Band minimum with Rashba spin–orbit coupling, in a hexagonal lattice with plane group p3m1

A spin-½ particle in the infinite plane has H = p² + 1.5 p₁σy − 1.5 p₂σx + V, where p₁ and p₂ are the components of −i∇ along ∇x and across it (on the side of ∇y), and

V = −0.2 C₁ − 0.05 C₂
C₁ = cos x + cos y + cos(x − y)
C₂ = sin 2x − sin 2y − sin(2x − 2y)

The coordinates are the phases bᵢ·r of the cell's reciprocal basis, so ∇² = ∂x² + ∂x∂y + ∂y², with energies in units of ħ²b₁²/2m. Reciprocal vectors G = (h, j) have integer entries, and |G|² = h² + hj + j². Bound its least energy E₁ over all Bloch vectors.

Bounds are rounded outwards (lower ones down, upper ones up), and squared distances are rounded up. Percentages come from the printed numbers.

Term by term V ≥ −(0.2×3 + 0.05×3) = −0.75, and subdividing the cell proves V ≥ v = −0.601. First bound E₀, the least energy of p² + V, whose eigenfunction is positive and so fully symmetric.

function | t = p² | mean square
f₁ = 1 | 0 | 1
f₂ = cos x + cos y + cos(x − y) | 1 | 3/2
f₃ = sin x − sin y − sin(x − y) | 1 | 3/2
f₄ = cos(2x − y) + cos(x − 2y) + cos(x + y) | 3 | 3/2
f₅ = cos 2x + cos 2y + cos(2x − 2y) | 4 | 3/2
f₆ = sin 2x − sin 2y − sin(2x − 2y) | 4 | 3/2
f₇ = sin(3x − 2y) − sin(3x − y) + sin(2x − 3y) − sin(2x + y) − sin(x − 3y) + sin(x + 2y) | 7 | 3
f₈ = sin 3x − sin 3y − sin(3x − 3y) | 9 | 3/2

C₁f₁ = f₂
C₂f₁ = f₆
Vf₁ = −0.2 f₂ − 0.05 f₆
C₁f₂ = (3/2) f₁ + f₂ + f₄ + (1/2) f₅
C₂f₂ = (1/2) f₃ − (1/2) f₇ + (1/2) f₈
Vf₂ = −0.3 f₁ − 0.2 f₂ − 0.025 f₃ − 0.2 f₄ − 0.1 f₅ + 0.025 f₇ − 0.025 f₈

Orthogonal to f₁ and f₂, p² + V ≥ t + v ≥ 1 − 0.601 = 0.399. So E = −0.072 is a lower bound if the Schur complement of p² + V − E on f₁ and f₂ is nonnegative. Each other function lowers that by at most the product of its couplings over t + v − E, which leaves [[a, b], [b, c]], with
a = 0.072 − 0.00375/3.471 ≥ 0.0709
c = 1.308 − 0.0009375/0.471 − 0.06/2.471 − 0.015/3.471 − 0.001875/6.471 − 0.0009375/8.471 ≥ 1.277
b = −0.3
As a > 0 and ac ≥ b², E₀ ≥ −0.072. From above, f₁ + u f₂ has energy (−0.6 u + 1.2 u²)/(1 + 1.5 u²), and u = 0.23 gives E₀ ≤ −0.069. More functions give −0.0712 ≤ E₀ ≤ −0.0711.

Without V the least energy is min [p² − 1.5 |p|] = −0.5625, so E₁ ≥ −1.164. Multiplying the minimizing spinor plane wave by that eigenfunction gives E₁ ≤ E₀ − 0.5625 ≤ −0.633. Completing squares, H = (p₁ + 0.75σy)² + (p₂ − 0.75σx)² − 1.125 + V. A gauge field, even a matrix one, can't bring the kinetic energy below that of the spinor's modulus, so this diamagnetic inequality gives E₁ ≥ E₀ − 1.125 ≥ −1.197. Or give a share s of p² to the spin terms and the rest to V, and add the two parts' least energies. These rows include the best of s = 0.1, 0.2, …, 0.9:

s | spin part ≥ | lattice part ≥ | E₁ ≥
0.6 | −0.938 | −0.180 | −1.118
0.8 | −0.704 | −0.284 | −0.988

V's symmetries, with the spin turned to match, and time reversal leave 1/12 of the zone, a triangle with corners Γ = (0, 0), M = (1/2, 0) and K = (1/3, 1/3). Keep 74 spinor waves, and use H ≥ p² − 1.5 |p| − 0.601 on the rest, with |p| ≥ |G| − max |k|, in a Schur complement at energy 0.4, to get a lower matrix. Cut the domain into cells, and let μ be the lower matrix's least eigenvalue at k, which is at most the lowest band there. For any point c, μ − |k − c|² is concave in k, so its least value at the corners bounds the whole cell. With rounded entries, eight triangles give E₁ ≥ −0.765:

corners | μ there | c | squared distance to c | least difference
Γ, (1/4, 0), (1/12, 1/12) | −0.736, −0.758, −0.753 | (0.17, 0) | 0.029, 0.007, 0.008 | −0.765
(1/12, 1/12), (1/4, 0), (1/6, 1/6) | −0.753, −0.758, −0.758 | (0.19, 0.08) | 0.012, 0.006, 0.007 | −0.765
(1/6, 1/6), (1/3, 1/12), (1/4, 1/4) | −0.758, −0.752, −0.750 | (0.23, 0.16) | 0.004, 0.009, 0.011 | −0.762
(1/4, 0), (1/3, 1/12), (1/6, 1/6) | −0.758, −0.752, −0.758 | (0.23, 0.08) | 0.006, 0.012, 0.007 | −0.765
(1/4, 0), (3/8, 0), (1/3, 1/12) | −0.758, −0.752, −0.752 | (0.28, 0.03) | 0.003, 0.008, 0.009 | −0.761
(1/4, 1/4), (1/3, 1/12), K | −0.750, −0.752, −0.737 | (0.33, 0.18) | 0.006, 0.010, 0.025 | −0.762
(1/3, 1/12), M, K | −0.752, −0.738, −0.737 | (0.36, 0.16) | 0.009, 0.023, 0.027 | −0.764
(3/8, 0), M, (1/3, 1/12) | −0.752, −0.738, −0.752 | (0.36, 0.04) | 0.002, 0.016, 0.002 | −0.754

Ritz's value at about (0.156, 0.148), found by the bisection below, gives E₁ ≤ −0.757905. The slack is the distance to the best upper bound, as a share of E₀ − E₁ ≈ 0.687. Now bisect the worst cell repeatedly, each half keeping its parent's bound if that is better. Here the corner values and distances aren't rounded.

method | E₁ ≥ | slack | time
diamagnetic | −1.197 | 64% | –
sharing, s = 0.8 | −0.988 | 33% | –
one triangle | −0.820 | 9.0% | 6 ms
eight triangles | −0.7642 | 0.92% | 65 ms
30 triangles | −0.7590 | 0.16% | 0.3 s
120 triangles | −0.757949 | 0.0064% | 1.0 s

So −0.757949 ≤ E₁ ≤ −0.757905. At Γ the band is at least −0.736, so the minimum isn't there. The spin terms gain between 1.22 and 1.23 times what they do without V. At other couplings:

spin–orbit terms times | E₀ − E₁ | without V | a near-best k
0.5 | [0.173, 0.174] | 0.141 | (0.24, 0.24)
1 | [0.686, 0.687] | 0.563 | (0.16, 0.15)
1.5 | [1.442, 1.444] | 1.266 | (0.08, 0.08)